Two proposed lower bounds for three attracting masses, 3, 5 and 9

In the 3D continuum (ħ = 1), three particles with masses 3, 5 and 9 have
H = p₁²/6 + p₂²/10 + p₃²/18 − 5/r₁₂ − 3/r₁₃ − 5/r₂₃.
E is the bottom of the spectrum at zero total momentum.
Test these claims.
(a) With reduced masses 15/8, 9/4 and 45/14, no pair can lie below its own ground state, so E ≥ −375/16 − 81/8 − 1125/28.
(b) The local energy of exp(−75r₁₂/16 − 27r₁₃/8 − 225r₂₃/28) is at least its value for a large triangle, where the 1/r terms vanish and no cosine exceeds 1: E ≥ (−375/16 − 81/8 − 1125/28 − 675/32 − 3375/112 − 675/56)/4.

Final and intermediate bounds are rounded outwards (lower ones down, upper ones up), with their coefficients rounded in the safe direction. The gap comes from the printed bounds.

1. A trial state. Any state's mean energy bounds E from above. Put r₁₂ = x + y, r₁₃ = x + z, r₂₃ = y + z, with volume r₁₂r₁₃r₂₃ dx dy dz. For the weight exp(−αx − βy − γz), let Π = αβγ. In units of 1/Π³, the overlap (the integral of 1) is 2(α + β + γ)(αβ + αγ + βγ) − 4Π, and the integral of 1/r₁₂ is 2α²β² + (α + β + γ)Π. By parts, ψ = e^(−F) has ⟨p²⟩ = ⟨∇²F⟩/2. Take ψ = exp(−r₁₂/2 − r₁₃/2 − r₂₃).
ψ² has (α, β, γ) = (2, 3, 3), Π = 18 and overlap 2·8·21 − 4·18 = 264. 1/r₁₂ gives 2·6² + 144 = 216, 1/r₁₃ gives 2·6² + 144 = 216 and 1/r₂₃ gives 2·9² + 144 = 306.
Then p₁² gives (1/2)·216 + (1/2)·216 = 216, p₂² gives (1/2)·216 + 306 = 414 and p₃² gives (1/2)·216 + 306 = 414. The kinetic energy is (1/6)·216 + 0.1·414 + (1/18)·414 = 100.4 and the net attraction is 5·216 + 3·216 + 5·306 = 3258.
Multiplying the exponents by λ gives ⟨H⟩ ≤ 0.38031λ² − 12.340λ. At λ ≈ 16.22, E ≤ −12.340²/(4·0.38031) ≤ −100.0.

2. A bound that holds. Each of these momenta is conjugate to its pair's separation, and is squared using p₁ + p₂ + p₃ = 0:
k₁₂ = 0.7p₁ − 0.3p₂, k₁₂² = 0.7p₁² + 0.3p₂² − 0.21p₃²
k₁₃ = 3p₁/4 − p₃/4, k₁₃² = 3p₁²/4 − 3p₂²/16 + p₃²/4
k₂₃ = p₂/2 − p₃/2, k₂₃² = −p₁²/4 + p₂²/2 + p₃²/2
The kinetic energy is at least 10k₁₂²/57 + 88k₁₃²/855 + 2k₂₃²/15, term by term:
p₁²: 0.7·(10/57) + (3/4)(88/855) − (1/4)(2/15) = 1/6
p₂²: 0.3·(10/57) − (3/16)(88/855) + (1/2)(2/15) = 0.1
p₃²: −0.21·(10/57) + (1/4)(88/855) + (1/2)(2/15) = 1/18
As ak² − g/r ≥ −g²/(4a), E ≥ −(25/(10/57) + 9/(88/855) + 25/(2/15))/4 = −36735/352 ≥ −104.4.

3. The claims.
(a) comes to −73.8 (rounded down), and is false: the trial state lies at least 26.2 below it. At zero total momentum the pairs' kinetic energies add up to the total only with the weights (mᵢ + mⱼ)/17, which are 8/17, 12/17 and 14/17.
(b) comes to −34.3 (rounded down), and is false: the trial state lies at least 65.7 below it. Those exponents are half the cusp values, so −5/(2r₁₂) − 3/(2r₁₃) − 5/(2r₂₃) is left over and the local energy has no lower bound.

Result: −104.4 ≤ E ≤ −100.0. The gap is 4.4% of the trial state's total binding, 100.0.